Li₂⁵⁺ at a bond length of 5, lowest πu state: a lower bound from the local energy, built term by term

An electron moves around two fixed nuclei on the z axis: A, of charge 3, at z = −2.5, and B, of charge 3, at z = 2.5. Its distances are a from A and b from B. E is the lowest level with angular momentum 1 about the z axis. In atomic units, without the constant Coulomb energy between A and B,
  H = −∇²/2 + V, with V = −3/a − 3/b.
A large variational calculation gives E ≈ −1.74191 (computed), and the continuum for this symmetry starts at 0. The task is to prove a lower bound without a basis set.

The configurations are |a − b| ≤ 5 ≤ a + b. Let c = (a² + b² − 25)/(2ab), the cosine of the angle between the directions to A and B. The lowest state is unique and has no nodes beyond those that its symmetry forces, so it is χ times a function of a and b that is symmetric in a and b, where χ = x + iy. As ∇²χ = 0, ∇²(χf) = χΔf, where Δf = ∇²f + 2∇χ·∇f/χ. Then
  |∇a|² = 1, |∇b|² = 1, ∇a·∇b = c, Δa = 4/a, Δb = 4/b.

The local energy of φ = χ exp(−S) is
  W = Hφ/φ = V + ΔS/2 − |∇S|²/2.
For any state ψ of this form, integration by parts gives ⟨ψ|H − W|ψ⟩ = ∫|∇ψ − ψ∇φ/φ|²/2 ≥ 0, so E ≥ inf W (Barta's inequality). Here S must be finite inside the region. It may have cusps, but no kink across a surface, which would add a delta function to W. W is concave in the coefficients of S, so optimizing them is a convex problem with one constraint for each configuration, and only a few constraints are active. Adding a multiple of f to S changes W at the rate Δf/2 − ∇S·∇f. It can raise the best bound by at most its coefficient times the sum of these rates, weighted by the active constraints' Lagrange multipliers. Limits are for ε → 0⁺. Where W diverges, the constraint is that its leading coefficient is not negative, and the rates are those of that coefficient. The rates use the printed coefficients. Multipliers and optimized values are only computed. The multipliers add up to 1, apart from those where W diverges, and negligible ones are left out. “Proved” means that W ≥ the bound, with its denominators cleared, was verified rigorously for all configurations by Bernstein subdivision. Proved bounds are rounded down, and the gaps and their percentages come from the bounds and E as printed.

Start with S = α(a + b), for which
  W = (2α − 3)/a + (2α − 3)/b − α² − α²c.
With α = 1.5, E ≥ −4.5 is proved, which leaves a gap of 2.8 to the computed E.
At the optimum, the active constraints are:
  (1) a = 7, b = 2 (on the axis, on the side of B): W = −2α² + 9α/7 − 27/14, multiplier 1
  (2) a = 5 + ε, b = ε (at B): εW → 2α − 3, multiplier 2.4
Constraint (1) lies on a = 5 + b, where
  W = (2α − 3)/b − 2α² + (2α − 3)/(5 + b).

Each new term comes from a scan of simple ones, with constants sized from the variational wave function. Every candidate in turn is added, with all the coefficients roughly optimized, and one is picked by how much of the gap it closes, with a penalty for a long Δf. The other candidates shown are sampled afterwards, favouring those that gain, but leaving out any that beat it or nearly tie. Pairs of the candidates shown are tried too, though some may be skipped. A pair is kept only if it looks clearly better than those tried that include the term picked and have no tiny coefficient. The search also tries dropping a term that it added earlier, or changing any constant in it. These tries are reported only when they are adopted.

Round 1. About 14 candidates are tried for a term βf, including these:
  f = ln(10 + a² + b²), Δf = 12(25 + a² + b²)/(10 + a² + b²)².
  f = b/(1 + a) + a/(1 + b), Δf = 4/(b(1 + a)) − 4b/(a(1 + a)²) − 2c/(1 + a)² + 2b/(1 + a)³ + 4/(a(1 + b)) − 4a/(b(1 + b)²) − 2c/(1 + b)² + 2a/(1 + b)³.
  f = (a − b)⁴, Δf = 16(a − b)³/a − 16(a − b)³/b + 24(1 − c)(a − b)².
  f = ln(a² + b²), Δf = 4(25 + 3a² + 3b²)/(a² + b²)².
  f = b/(3 + a) + a/(3 + b), Δf = 4/(b(3 + a)) − 4b/(a(3 + a)²) − 2c/(3 + a)² + 2b/(3 + a)³ + 4/(a(3 + b)) − 4a/(b(3 + b)²) − 2c/(3 + b)² + 2a/(3 + b)³.
  f = (a − b)², Δf = 20 − 8a/b − 8b/a − 4c.
One more from the sample is left out, because its weighted sum of rates is unreliable.
With all the coefficients optimized again:
  f | rates at (1), (2) | weighted sum | best β | bound
  ln(10 + a² + b²) | −0.74, 0 | −0.74 | no gain (meaning under about 1% of what is left to gain)
  b/(1 + a) + a/(1 + b) | 0.62, −9.7 | −23 | −0.79 | −2.29
  (a − b)⁴ | −360, −1000 | −2800 | −0.0020 | −2.08
  ln(a² + b²) | −0.89, 0 | −0.89 | no gain
  b/(3 + a) + a/(3 + b) | −0.12, −0.86 | −2.2 | −2.6 | −2.10
  (a − b)² | −7.1, −20 | −55 | −0.082 | −1.85
Keep (a − b)², so that S = α(a + b) + β(a − b)².
With β = −0.08 and α = 0.85, E ≥ −1.85 is proved, which leaves a gap of 0.11.
At the optimum, the active constraint is:
  (1) a = 5.08, b = 1.24 (on the side of B): multiplier 1

Round 2. About 13 candidates are tried for a term γf, including these:
  f = ln(a² + b²).
  f = ab/(10 + ab), Δf = −10(250 − 50a² − 25ab − 50b² − a³b − ab³)/(ab(10 + ab)³).
  f = (a − b)⁶, Δf = 24(a − b)⁵/a − 24(a − b)⁵/b + 60(1 − c)(a − b)⁴.
  f = (a − b)⁴.
  f = a² + b², Δf = 20. It makes ε²W → −8γ² at a = 1/ε + 5, b = 1/ε, so γ = 0.
  f = b/(1 + a) + a/(1 + b).
One more from the sample is left out, because its weighted sum of rates is unreliable.
With all the coefficients optimized again:
  f | rate at (1) | best γ | bound
  ln(a² + b²) | −0.039 | −0.49 | −1.832
  ab/(10 + ab) | −0.047 | −0.39 | −1.833
  (a − b)⁶ | 4200 | 0.000011 | −1.809
  (a − b)⁴ | 94 | 0.00071 | −1.790
  b/(1 + a) + a/(1 + b) | 0.28 | 0.041 | −1.839
Keep (a − b)⁴, so that S = α(a + b) + β(a − b)² + γ(a − b)⁴.
With γ = 0.0007, β = −0.1043 and α = 0.83, E ≥ −1.791 is proved, which leaves a gap of 0.049.
At the optimum, the active constraints are:
  (1) a = 4.87, b = 1.49 (on the side of B): multiplier 0.89
  (2) a = 5.67, b = 0.67 (on the axis, on the side of B): multiplier 0.11

Round 3. About 12 candidates are tried for a term δf, including these:
  f = ab/(10 + ab).
  f = ln(a² + b²).
  f = (a − b)⁶.
  f = a² + b². It makes ε²W → −8δ² at a = 1/ε + 5, b = 1/ε, so δ = 0.
  f = b/(10 + a) + a/(10 + b), Δf = 4/(b(10 + a)) − 4b/(a(10 + a)²) − 2c/(10 + a)² + 2b/(10 + a)³ + 4/(a(10 + b)) − 4a/(b(10 + b)²) − 2c/(10 + b)² + 2a/(10 + b)³.
  f = ln(100 + a² + b²), Δf = 12(175 + a² + b²)/(100 + a² + b²)².
With all the coefficients optimized again:
  f | rates at (1), (2) | weighted sum | best δ | bound
  ab/(10 + ab) | −0.062, 0.25 | −0.028 | −0.070 | −1.789
  ln(a² + b²) | 0.018, −0.41 | −0.029 | −0.22 | −1.787
  (a − b)⁶ | 4200, −49000 | −1700 | −0.000024 | −1.766
  b/(10 + a) + a/(10 + b) | 0.0067, −0.11 | −0.0061 | −1.9 | −1.783
  ln(100 + a² + b²) | 0.017, −0.088 | 0.0055 | 2.0 | −1.780
Keep (a − b)⁶, so that S = α(a + b) + β(a − b)² + γ(a − b)⁴ + δ(a − b)⁶.
With δ = −0.000024, γ = 0.002, β = −0.1283 and α = 0.82, E ≥ −1.767 is proved, which leaves a gap of 0.025.
At the optimum, the active constraints are:
  (1) a = 4.52, b = 1.85 (on the side of B): multiplier 0.58
  (2) a = 5.38, b = 0.99 (on the side of B): multiplier 0.42

Round 4. About 11 candidates are tried for a term ηf, including these:
  f = a² + b². It makes ε²W → −8η² at a = 1/ε + 5, b = 1/ε, so η = 0.
  f = ln(100 + a² + b²).
  f = ab/(10 + ab).
  f = ln(a² + b²).
  f = b/(10 + a) + a/(10 + b).
With all the coefficients optimized again:
  f | rates at (1), (2) | weighted sum | best η | bound
  ln(100 + a² + b²) | 0.025, −0.020 | 0.0061 | 1.7 | −1.7573
  ab/(10 + ab) | −0.061, 0.0073 | −0.032 | −0.17 | −1.7627
  ln(a² + b²) | 0.064, −0.15 | −0.026 | −0.13 | −1.7646
  b/(10 + a) + a/(10 + b) | 0.014, −0.032 | −0.0053 | −2.0 | −1.7583
Keep ln(100 + a² + b²), so that S = α(a + b) + β(a − b)² + γ(a − b)⁴ + δ(a − b)⁶ + η ln(100 + a² + b²).
With η = 1.7, δ = −0.000024, γ = 0.002, β = −0.135 and α = 0.732, E ≥ −1.7581 is proved, which leaves a gap of 0.016.
At the optimum, the active constraints are:
  (1) a = 4.9, b = 2.2 (on the side of B): multiplier 0.76
  (2) a = 5, b = 0.61 (on the side of B): multiplier 0.24

Round 5. About 10 candidates are tried for a term ζf, including these:
  f = b/(10 + a) + a/(10 + b).
  f = ab/(30 + ab), Δf = −30(750 − 150a² − 25ab − 150b² − a³b − ab³)/(ab(30 + ab)³).
  f = ln(a² + b²).
  f = a² + b². It makes ε²W → −8ζ² at a = 1/ε + 5, b = 1/ε, so ζ = 0.
With all the coefficients optimized again:
  f | rates at (1), (2) | weighted sum | best ζ | bound
  b/(10 + a) + a/(10 + b) | −0.024, 0.060 | −0.0038 | −1.1 | −1.7537
  ab/(30 + ab) | −0.062, 0.23 | 0.0081 | 0.37 | −1.7543
  ln(a² + b²) | −0.13, 0.16 | −0.060 | −0.068 | −1.7543
Keep b/(10 + a) + a/(10 + b), so that S = α(a + b) + β(a − b)² + γ(a − b)⁴ + δ(a − b)⁶ + η ln(100 + a² + b²) + ζ(b/(10 + a) + a/(10 + b)).
With ζ = −1.1, η = 1.2, δ = −0.000024, γ = 0.002, β = −0.1285 and α = 0.8195, E ≥ −1.7542 is proved, which leaves a gap of 0.012.
A further scan has too few forms of term left, so stop here.

In all, S = 0.8195(a + b) − 0.1285(a − b)² + 0.002(a − b)⁴ − 0.000024(a − b)⁶ + 1.2 ln(100 + a² + b²) − 1.1(b/(10 + a) + a/(10 + b))
gives E ≥ −1.7542. The gap is 0.45% of the first one, and 0.71% of the binding energy. Optimized, all the terms give −1.7537, and leaving out one that was added earlier would give:
  without (a − b)²: −1.923
  without (a − b)⁴: −1.797
  without (a − b)⁶: −1.778
  without ln(100 + a² + b²): −1.7583